The anatomy of a DQG certificate for H₂AlBH₂, (6e, 8o)

The model geometry is C2v, with these bond lengths in Å: Al–B 2.12; B–H1, B–H2 1.21; Al–H3, Al–H4 1.60. Angles: H1–B–Al 123°, H3–Al–B 121°. Dihedral: H1–B–Al–H3 90°. H is the Coulomb Hamiltonian of 6 electrons in the 8 natural orbitals of a ¹A₁ CASSCF/cc-pVDZ solution, with 8 inner orbitals (5 a₁, 1 b₁, 2 b₂) kept full. This finite model is defined by its integrals in double precision, and its lower bounds say nothing about the continuum.

Orbitals (C2v labels; main atomic weights; outer means beyond the valence shells):
1 (a₁): σ(B–H); H1/H2 1s 50%, B 2s 34%
2 (b₁): σ(B–H); B 2p 51%, H1/H2 1s 48%
3 (a₁): σ(Al–B); B 2p 43%, Al 3p 26%, B 2s 16%
4 (b₂): π(Al–B); B 2p 61%, Al 3p 9%, non-valence 24%
5 (b₁): σ*(B–H); H1/H2 1s 51%, B 2p 44%
6 (a₁): σ*(B–H); H1/H2 1s 48%, B 2s 29%
7 (a₁): σ*(Al–B); Al 3s 28%, Al 3p 23%, B 2p 19%, non-valence 11%
8 (b₁): outer

The determinant Φ with occupations |22200000⟩ lies at −268.8670 hartree. E is H's lowest singlet eigenvalue, in millihartree (mEh) from there, and −E will be called the correlation energy. Which spin and symmetry blocks of the D, Q and G conditions carry the lower bound, and which squares hold its slack?

Energy bounds are rounded outwards (lower ones down, upper ones up). The gaps and percentages that follow come from the printed numbers, except the channels' shares in Φ and Ψ, which are rounded to add up to 100%.

⟨H⟩ is linear in the one- and two-electron density matrices (the moments), so its minimum under conditions that every state obeys is a lower bound, here certified in interval arithmetic. The minimizing moments are called the optimum. With annihilators a, occupations n = a†a and their total N, ⟨B†B⟩ ≥ 0 for any linear combination B of monomials aa (D), a†a† (Q) or a†a (G). For aaa (T1) or a†aa (T2), the three-electron terms cancel in ⟨B†B + BB†⟩ ≥ 0. T2′ is ⟨B†B + CC†⟩ ≥ 0, where C is of type a†aa and B adds single annihilators to it. The moments are spin-invariant, and obey the sum rules ⟨X(N − 6)⟩ = ⟨XS_z⟩ = 0 for X = 1 or a†a. So the 6 electrons form 6 singlet and 9 triplet pairs, and the 10 holes 15 and 30. The singlet operators are P(p,q) = (a_p↑a_q↓ + a_q↑a_p↓)/√2, P(p,p) = a_p↑a_p↓ and C(p,q) = (a†_p↑a_q↑ + a†_p↓a_q↓)/√2, and the triplets are represented by R(p,q) = a_p↑a_q↑ and M(p,q) = a†_p↑a_q↓. Each condition thus splits into a singlet and a triplet channel, which are matrices with a row for each operator.

Full CI (358 ¹A₁ functions) gives a state Ψ with the leading weights |22200000⟩ 0.955, |22020000⟩ 0.011, |22000020⟩ 0.0066, |11201100⟩ 0.0056, |20202000⟩ 0.0040, |02200200⟩ 0.0031 and occupations 1.981, 1.975, 1.953, 0.024, 0.022, 0.020, 0.018, 0.008. Ψ proves E ≤ −60.7511 and is numerically exact, so a lower bound's gap to that is its own slack. DQG gives E ≥ −71.43 in 0.3 s, a gap of 10.6789 mEh, or 18% of the correlation energy.

The multipliers found write H − L = Σ w B†B, with L the bound and w ≥ 0 in mEh, up to the sum rules and the spin average. So in Φ the squares add up to −L = 71.43 mEh. These are the largest, with the leading terms of each normalized B (all such details are uncertified).
block | terms of B that annihilate Φ | its other terms | w | ⟨B†B⟩ in Φ | product
G singlet A₁ | 0.59 C(1,6) − 0.48 C(2,5) − 0.45 C(2,8) + … | 0.09 C(6,1) + 0.09 C(7,3) − 0.07 C(5,2) − 0.06 C(8,2) − 0.02 C(2,2) + … | 886 | 0.025 | 22.2
Q singlet A₁ | 0.59 P†(3,3) + 0.55 P†(2,2) + 0.53 P†(1,1) + … | 0.09 P†(5,5) + 0.08 P†(4,4) + 0.06 P†(7,7) + 0.05 P†(6,6) + 0.05 P†(8,8) + … | 333 | 0.023 | 7.66
D singlet A₁ | 0.59 P(8,8) + 0.52 P(5,5) − 0.48 P(5,8) + … | 0.11 P(3,3) + 0.07 P(2,2) + 0.05 P(1,1) | 348 | 0.019 | 6.61
G singlet B₁ | 0.64 C(2,6) − 0.41 C(1,5) − 0.36 C(1,2) + … | 0.06 C(6,2) − 0.04 C(5,1) − 0.03 C(5,3) + 0.02 C(8,3) + 0.02 C(8,1) + … | 749 | 0.0068 | 5.09
That is 58% of the sum.

In Ψ they add up to the gap, and the bound would be exact if every B annihilated Ψ. These are the largest there.
block | terms of B that annihilate Φ | its other terms | w | ⟨B†B⟩ in Ψ | product
G singlet A₁ | 0.51 C(3,7) + 0.47 C(2,5) − 0.31 C(7,7) + … | −0.30 C(3,3) + 0.19 C(1,1) + 0.11 C(2,2) + … | 591 | 0.0013 | 0.768
G singlet B₁ | 0.62 C(1,8) + 0.42 C(1,5) − 0.29 C(3,5) + … | −0.04 C(5,3) + 0.03 C(5,1) + 0.03 C(8,1) + 0.02 C(7,2) + 0.02 C(8,3) + … | 435 | 0.0013 | 0.566
G singlet A₁ | 0.69 C(3,7) − 0.37 C(1,6) − 0.31 C(1,7) + … | 0.18 C(3,3) − 0.17 C(1,1) + 0.05 C(7,3) − 0.03 C(5,2) − 0.03 C(6,1) + … | 426 | 0.0013 | 0.554
G singlet B₁ | 0.64 C(2,6) − 0.41 C(1,5) − 0.36 C(1,2) + … | 0.06 C(6,2) − 0.04 C(5,1) − 0.03 C(5,3) + 0.02 C(8,3) + 0.02 C(8,1) + … | 749 | 0.00076 | 0.569
That is 23% of the sum.

Each channel's share of those two sums, over all its squares before rounding, and the bound without it:
channel | rows | in Φ | in Ψ | E ≥ without it | factor on the gap
D singlet | 36 | 17% | 14% | −77.62 | ×1.58
D triplet | 28 | < 1% | 17% | −74.41 | ×1.28
Q singlet | 36 | 20% | 9% | −73.72 | ×1.21
Q triplet | 28 | < 1% | < 1% | −71.43 | ×1.00
G singlet | 64 | 51% | 42% | −170.9 | ×10.3
G triplet | 64 | 12% | 18% | −77.11 | ×1.53

Without the G singlet, the optimum violates G, for example on orbitals 1 [σ(B–H)], 3 [σ(Al–B)], 6 [σ*(B–H)] and 7 [σ*(Al–B)]. Take B₁ = a†₆↑a₁↑, B₂ = a†₇↓a₃↓ and B₃ = a†₃↑a₇↑.
rounded mean of | Ψ | optimum
B₁†B₁ = n₁↑(1−n₆↑) = n₁↑ − n₁↑n₆↑ | 0.987 | 0.961
B₂†B₂ = n₃↓(1−n₇↓) = n₃↓ − n₃↓n₇↓ | 0.976 | 0.949
B₃†B₃ = (1−n₃↑)n₇↑ = n₇↑ − n₃↑n₇↑ | 0.008 | 0.032
B₁†B₂ = a†₁↑a₆↑a†₇↓a₃↓ = −a†₁↑a†₇↓a₆↑a₃↓ | 0.003 | −0.001
B₁†B₃ = a†₁↑a₆↑a†₃↑a₇↑ = a†₁↑a†₃↑a₇↑a₆↑ | −0.013 | −0.167
B₂†B₃ = a†₃↓a₇↓a†₃↑a₇↑ = a†₃↑a†₃↓a₇↓a₇↑ | −0.081 | −0.166
For B = B₁ + B₂ + 5B₃, the last column gives ⟨B†B⟩ = 0.961 + 0.949 + 25×0.032 − 2×0.001 − 10×0.167 − 10×0.166 = −0.622, against 1.229 in Ψ.

Without the D singlet, the optimum violates D, for example on orbitals 3 [σ(Al–B)], 4 [π(Al–B)] and 7 [σ*(Al–B)]. Take B₁ = a₃↓a₃↑, B₂ = a₄↓a₄↑ and B₃ = a₇↓a₇↑.
rounded mean of | Ψ | optimum
B₁†B₁ = n₃↑n₃↓ | 0.973 | 0.968
B₂†B₂ = n₄↑n₄↓ | 0.012 | 0.010
B₃†B₃ = n₇↑n₇↓ | 0.007 | 0.004
B₁†B₂ = a†₃↑a†₃↓a₄↓a₄↑ | −0.104 | −0.111
B₁†B₃ = a†₃↑a†₃↓a₇↓a₇↑ | −0.081 | −0.096
B₂†B₃ = a†₄↑a†₄↓a₇↓a₇↑ | 0.009 | −0.011
For B = B₁ + 3B₂ + 3B₃, the last column gives ⟨B†B⟩ = 0.968 + 9×0.010 + 9×0.004 − 6×0.111 − 6×0.096 − 18×0.011 = −0.346, against 0.196 in Ψ.

Without the G triplet, the optimum violates G, for example on orbitals 1 [σ(B–H)] and 3 [σ(Al–B)]. Take B₁ = a†₁↑a₃↓ and B₂ = a†₃↑a₃↓.
rounded mean of | Ψ | optimum
B₁†B₁ = (1−n₁↑)n₃↓ = n₃↓ − n₁↑n₃↓ | 0.008 | 0.004
B₂†B₂ = (1−n₃↑)n₃↓ = n₃↓ − n₃↑n₃↓ | 0.003 | 0.001
B₁†B₂ = −n₃↓a†₃↑a₁↑ | 0.002 | 0.006
In the last column the cross term's size exceeds the Cauchy–Schwarz limit √(0.004×0.001) = 0.002. For B = B₁ − B₂, ⟨B†B⟩ = 0.004 + 0.001 − 2×0.006 = −0.007, against 0.007 in Ψ.

Without the D triplet, the optimum violates D, for example on orbitals 3 [σ(Al–B)] and 7 [σ*(Al–B)]. For B = a₇↑a₃↑, B†B = n₃↑n₇↑ has the mean 0.001 in Ψ, but −0.003 in that optimum.

Without the Q singlet, the optimum violates Q, for example on orbitals 2 [σ(B–H)], 3 [σ(Al–B)] and 5 [σ*(B–H)]. Take B₁ = a†₅↑a†₅↓, B₂ = a†₃↑a†₃↓ and B₃ = a†₂↑a†₂↓.
rounded mean of | Ψ | optimum
B₁†B₁ = (1−n₅↑)(1−n₅↓) = 1 − n₅↑ − n₅↓ + n₅↑n₅↓ | 0.9844 | 0.9832
B₂†B₂ = (1−n₃↑)(1−n₃↓) = 1 − n₃↑ − n₃↓ + n₃↑n₃↓ | 0.0210 | 0.0205
B₃†B₃ = (1−n₂↑)(1−n₂↓) = 1 − n₂↑ − n₂↓ + n₂↑n₂↓ | 0.0071 | 0.0074
B₁†B₂ = a₅↓a₅↑a†₃↑a†₃↓ = a†₃↑a†₃↓a₅↓a₅↑ | −0.0348 | −0.0637
B₁†B₃ = a₅↓a₅↑a†₂↑a†₂↓ = a†₂↑a†₂↓a₅↓a₅↑ | −0.0638 | −0.0741
B₂†B₃ = a₃↓a₃↑a†₂↑a†₂↓ = a†₂↑a†₂↓a₃↓a₃↑ | 0.0037 | −0.0027
For B = B₁ + 4B₂ + 9B₃, the last column gives ⟨B†B⟩ = 0.9832 + 16×0.0205 + 81×0.0074 − 8×0.0637 − 18×0.0741 − 72×0.0027 = −0.1272, against 0.7351 in Ψ.

Dropping a single symmetry block of G gives these lower bounds, and factors on the gap.
symmetry | rows | singlet | triplet
A₁ | 26 | −164.8 (×9.74) | −76.01 (×1.43)
A₂ | 6 | −71.43 (×1.00) | −71.43 (×1.00)
B₁ | 24 | −83.6 (×2.14) | −72.25 (×1.08)
B₂ | 8 | −71.51 (×1.01) | −71.44 (×1.00)

Adding three-index channels to DQG, one at a time:
added | rows | E ≥ | gap closed | seconds
T1 doublet | 168 | −65.12 | 59% | 0.5
T1 quartet | 56 | −70.66 | 7.2% | 0.3
T2′ doublet | 520 | −60.9102 | 99% | 2.5
T2′ quartet | 224 | −63.77 | 72% | 0.6
all four | 968 | −60.9101 | 99% | 3.3